Lattice gas on the stacked honeycomb lattice, with V₁, V₂, V₃ and V₃′

The infinite stacked honeycomb lattice consists of the integer points (x, y, z) with x − y not divisible by 3, with metric R² = x² + xy + y² + 2z². Each site has an occupation n = 0 or 1, and H = Σ V nᵢnⱼ, counting each pair once, with couplings labelled by symmetry class.

class | R² | example | pairs per site
1 | 1 | (1,0,0) to (0,1,0) | 3/2
2 | 2 | (1,0,0) to (1,0,1) | 1
3 | 3 | (0,1,0) to (1,0,1), Δz = ±1 | 3
3′ | 3 | (2,0,0) to (0,1,0), Δz = 0 | 3

Bound the least energy per site E₀ at each density θ from 0 to 1/2, for (V₁, V₂, V₃, V₃′) = (10, 1, −3, 4), (12, 6, −10, 11) and (20, 6, 7, 11).

With spatial averages θ = ⟨n⟩ and P = ⟨nᵢnⱼ⟩, the energy per site is E = (3/2)V₁P₁ + V₂P₂ + 3V₃P₃ + 3V₃′P₃′. An inequality that holds in every state of a small cluster can be averaged over all the cluster's symmetry images. That makes it a linear constraint on these moments in any configuration, periodic or not. Below, a, b, c, … are the values on a cluster's sites, in order, and brackets give the classes of their pairs. Coexisting domains of two structures attain the chord between their points (θ, E). Kanamori's method proves a chord to be E₀ by writing E minus the chord as a sum of nonnegative terms.

For (10, 1, −3, 4), E = 15P₁ + P₂ − 9P₃ + 12P₃′. A search of periodic cells suggests these structures, with moments (θ, P₁, P₂, P₃, P₃′):
I: the empty lattice; (0, 0, 0, 0, 0); E = 0
II: particles only at (0,1,0), (1,0,1), with periods (1,1,1), (1,1,−1), (−3,3,1) (8-site cell, space group Fmmm); (1/4, 0, 0, 1/12, 0); E = −3/4
III: particles only at (2,0,0), (0,1,0), (1,0,1), (0,2,1), with periods (0,0,2), (3,−3,0), (0,3,1) (12-site cell, space group Ibam); (1/3, 0, 0, 2/9, 1/9); E = −2/3
IV: particles only at (0,−1,0), (2,0,0), (0,1,0), (1,2,0), (1,0,1), (0,2,1), with periods (0,0,2), (3,0,1), (−2,4,0) (16-site cell, space group Cmcm); (3/8, 0, 0, 1/4, 1/6); E = −1/4
V: particles only where 2x − 2y + 3z ≡ 1, 2 mod 6 (4-site cell, space group P6₃/mmc); (1/2, 0, 0, 1/2, 1/2); E = 3/2

On the regular tetrahedron a (1,−1,0), b (2,0,0), c (0,1,0), d (1,0,1) [ad, bd, cd in class 3; ab, ac, bc in 3′], the integer N = a+b+c−d has ⟨N⟩ = 2θ and ⟨N²⟩ = 4θ − 6P₃ + 6P₃′, so N(N−1) ≥ 0 gives L₁ = θ − 3P₃ + 3P₃′ ≥ 0.
Chord I–II is exact, as E + 3θ = 3L₁ + 15P₁ + P₂ + 3P₃′ ≥ 0.
On the centred triangle a (1,−1,0), b (1,0,0), c (2,0,0), d (0,1,0) [ab, bc, bd in 1; ac, ad, cd in 3′], N = a+b+c+d has ⟨N⟩ = 4θ and ⟨N²⟩ = 4θ + 6P₁ + 6P₃′, so (N−1)(N−2) ≥ 0 gives L₂ = 1 − 4θ + 3P₁ + 3P₃′ ≥ 0.
Chord II–III is exact, as E − (θ − 1) = 3L₁ + L₂ + 12P₁ + P₂ ≥ 0.
On a (1,−1,0), b (1,0,0), c (2,0,0), d (0,1,0), e (1,0,1) [ab, bc, bd in 1; be in 2; ae, ce, de in 3; ac, ad, cd in 3′], N = a+b+c+d−e has ⟨N⟩ = 3θ and ⟨N²⟩ = 5θ + 6P₁ − 2P₂ − 6P₃ + 6P₃′, so (N−1)(N−2) ≥ 0 gives L₃ = 1 − 2θ + 3P₁ − P₂ − 3P₃ + 3P₃′ ≥ 0.
Chord III–IV is exact, as E − (10θ − 4) = L₂ + 3L₃ + 3P₁ + 4P₂ ≥ 0.
On the rectangle a (1,0,0), b (0,1,0), c (1,0,1), d (0,1,1) [ab, cd in 1; ac, bd in 2; ad, bc in 3], N = a+b+c+d has ⟨N⟩ = 4θ and ⟨N²⟩ = 4θ + 4P₁ + 4P₂ + 4P₃, so (N−1)(N−2) ≥ 0 gives L₄ = 1 − 4θ + 2P₁ + 2P₂ + 2P₃ ≥ 0.
Chord IV–V is exact, as E − (14θ − 11/2) = 4L₃ + (3/2)L₄ + 2P₂ ≥ 0.

So at chemical potential μ the ground state has θ = 1/4 for −3 < μ < 1, θ = 1/3 for 1 < μ < 10 and θ = 3/8 for 10 < μ < 14. A linear program at fixed θ also bounds E₀, starting from the range that the one-site moment leaves each term alone (Fréchet's inequalities). The table gives its bound at the θ of II, III, IV and V as larger clusters are admitted, and the worst gap there, relative to the 13/4 by which V beats a random arrangement with the same θ, which has E = 19/4.

θ | 1/4 | 1/3 | 3/8 | 1/2 | gap
each term alone (Fréchet) | −9/4 | −3 | −27/8 | −9/2 | 185%
plus L on ≤ 4 sites | −3/4 | −2/3 | −5/8 | −1/2 | 62%
plus L on ≤ 5 sites | −3/4 | −2/3 | −1/4 | 3/2 | 0

For (12, 6, −10, 11), E = 18P₁ + 6P₂ − 30P₃ + 33P₃′. The candidates are:
I: θ = 0, E = 0
II: θ = 1/4, E = −5/2
III: θ = 1/3, E = −3
VI: particles only where x + y + z ≡ 0 mod 2 (4-site cell, space group Immm); (1/2, 1/6, 0, 1/3, 1/6); E = −3/2

Chord I–II is exact, as E + 10θ = 10L₁ + 18P₁ + 6P₂ + 3P₃′ ≥ 0.
Chord II–III is exact, as E − (−6θ − 1) = 10L₁ + L₂ + 15P₁ + 6P₂ ≥ 0.
Chord III–VI is exact, as E − (9θ − 6) = 5L₁ + L₂ + 5L₃ + 11P₂ ≥ 0.
So θ = 1/4 for −10 < μ < −6 and θ = 1/3 for −6 < μ < 9. At θ = 1/2 the linear program's bound, with Fréchet's inequalities always kept, drops from −3/2 to −6 without L₁ and −4 without L₃. No other single L matters there.

For (20, 6, 7, 11), E = 30P₁ + 6P₂ + 21P₃ + 33P₃′. The candidates are:
I: θ = 0, E = 0
VII: particles only at (1,0,0), with periods (2,−1,−1), (1,1,1), (1,−2,1) (6-site cell, space group R32); (1/6, 0, 0, 0, 0); E = 0
VIII: particles only at (0,−1,0), (0,1,0), (−2,0,1), (0,1,1), (2,1,1), (3,2,1), with periods (0,0,2), (1,4,0), (5,−1,−1) (28-site cell, space group Cm); (3/14, 0, 1/14, 0, 1/84); E = 23/28
IX: particles only at (0,1,0), (2,1,0), with periods (0,0,1), (2,2,0), (−2,4,0) (8-site cell, space group P6/mmm); (1/4, 0, 1/4, 0, 0); E = 3/2
X: particles only where 2x − 5y ≡ 1, 2, 5, 13, 16, 17 mod 24 (16-site cell, space group Cmmm); (3/8, 0, 3/8, 0, 1/6); E = 31/4
XI: particles only where 7x + 2y + 9z ≡ 1, 2, 7, 10, 11 mod 18 (12-site cell, space group Cm); (5/12, 1/18, 1/3, 1/18, 1/6); E = 31/3
XII: particles only where x + y ≡ 0 mod 2 (4-site cell, space group Pmmm); (1/2, 1/6, 1/2, 1/6, 1/6); E = 17

Chord I–VII is exact, as E = 30P₁ + 6P₂ + 21P₃ + 33P₃′ ≥ 0.
On the sites of L₃, N = a+b+c+d+e has ⟨N⟩ = 5θ and ⟨N²⟩ = 5θ + 6P₁ + 2P₂ + 6P₃ + 6P₃′, so (N−1)(N−2) ≥ 0 gives L₅ = 1 − 5θ + 3P₁ + P₂ + 3P₃ + 3P₃′ ≥ 0.
On a (1,0,0), b (2,0,0), c (0,1,0), d (2,1,0), e (0,2,0), f (1,2,0), g (1,0,1), k (2,0,1), l (0,1,1), m (2,1,1), o (0,2,1), p (1,2,1), add these lines, whose means follow the arrows:
  −(a + b + c + d + e + f + g + k + l + m + o + p) → −12θ
  ab + ac + bd + ce + df + ef + gk + gl + km + lo + mp + op → 12P₁
  ag + bk + cl + dm + eo + fp → 6P₂
  ak + al + bg + bm + cg + co + dk + dp + el + ep + fm + fo → 12P₃
  ad + ae + bc + bf + cf + de + gm + go + kl + kp + lp + mo → 12P₃′
Over 2¹² states the least sum is −2, so L₆ = 1 − 6θ + 6P₁ + 3P₂ + 6P₃ + 6P₃′ ≥ 0.
Chord VII–VIII is not proved: E − ((69/4)θ − 19/6) = (7/4)L₅ + (17/12)L₆ + (65/4)P₁ + (29/4)P₃ + (77/4)P₃′ ≥ 0 falls 7/24 short.
Chord VIII–IX is not proved: E − (19θ − 32/9) = (7/3)L₅ + (11/9)L₆ + (47/3)P₁ + (20/3)P₃ + (56/3)P₃′ ≥ 0 falls 11/36 short, at moments (2/9, 0, 1/9, 0, 0) for which no structure was found.
On the sites of L₁, N = a+b+c+d has ⟨N⟩ = 4θ and ⟨N²⟩ = 4θ + 6P₃ + 6P₃′, so (N−1)(N−2) ≥ 0 gives L₇ = 1 − 4θ + 3P₃ + 3P₃′ ≥ 0.
Chord IX–X is exact, as E − (50θ − 11) = 4L₂ + 6L₅ + L₇ ≥ 0.
On a (1,−1,0), b (1,0,0), c (2,0,0), d (0,1,0), e (2,1,0), f (0,2,0), g (1,2,0), k (1,−1,1), l (1,0,1), m (2,0,1), o (0,1,1), p (2,1,1), r (0,2,1), add:
  −2g − 3(a + e + f + k) − 5(m + o) − 8(b + c + d + l) → −56θ
  3(bc + bd + lm + lo) + 2(ce + df + kl) + ab + eg + fg → 21P₁
  3bl + 2(cm + do) + ak → 8P₂
  3(bm + bo + cl + dl) + 2al + bk + cp + dr + em + fo + gp + gr → 21P₃
  3cd + 2(be + bf + cg + dg + mo) + ac + ad + ef + km + ko + lp + lr + pr → 21P₃′
  cf + de − (mr + op) → 0, in a further class 4, with R² = 4
  am + ao + ck + co + dk + dm − (bp + br + er + fp + gm + go) → 0, in a further class 5, with R² = 5
Over 2¹³ states the least sum is −15, so L₈ = 15 − 56θ + 21P₁ + 8P₂ + 21P₃ + 21P₃′ ≥ 0.
On a (2,−2,0), b (0,−1,0), c (1,−1,0), d (3,−1,0), e (1,0,0), f (2,0,0), g (−1,1,0), k (0,1,0), l (2,1,0), m (0,2,0), o (1,−1,1), p (1,0,1), r (2,0,1), s (0,1,1), add:
  −(a + b + d + g + l + m) − 2(c + f + k + p) − 4(o + r + s) − 6e → −32θ
  ac + bc + ce + df + ef + ek + fl + gk + km + op + pr + ps → 12P₁
  co + ep + fr + ks → 4P₂
  3(eo + er + es) + 2(ao + bo + dr + gs + lr + ms) + cp + fp + kp → 24P₃
  2(or + os + rs) + ab + ae + be + cf + ck + de + dl + eg + el + em + fk + gm − (ad + bg + lm) → 15P₃′
Over 2¹⁴ states the least sum is −8, so L₉ = 8 − 32θ + 12P₁ + 4P₂ + 24P₃ + 15P₃′ ≥ 0.
On a cluster of 13 sites, optimized weights (not listed), checked on all 2¹³ states, give L₁₀ = 15 − 59θ + 24P₁ + 8P₂ + 24P₃ + 27P₃′ ≥ 0.
Chord X–XI is not proved: E − (62θ − 1103/70) = (289/70)L₂ + (19/70)L₇ + (9/70)L₈ + (3/14)L₉ + (18/35)L₁₀ ≥ 0 falls 9/35 short, at moments (2/5, 2/105, 7/20, 2/105, 19/105) for which no structure was found.
On the sites of L₃, N = a+b+c+d+e has ⟨N⟩ = 5θ and ⟨N²⟩ = 5θ + 6P₁ + 2P₂ + 6P₃ + 6P₃′, so (N−2)(N−3) ≥ 0 gives L₁₁ = 3 − 10θ + 3P₁ + P₂ + 3P₃ + 3P₃′ ≥ 0.
Chord XI–XII is exact, as E − (80θ − 23) = 4L₂ + L₇ + 6L₁₁ ≥ 0.
At θ = 1/2 the linear program's bound drops from 17 to 33/2 without L₇ and 110/7 without L₁₁. No other single L matters there.

The searches whose results were kept took 3 s.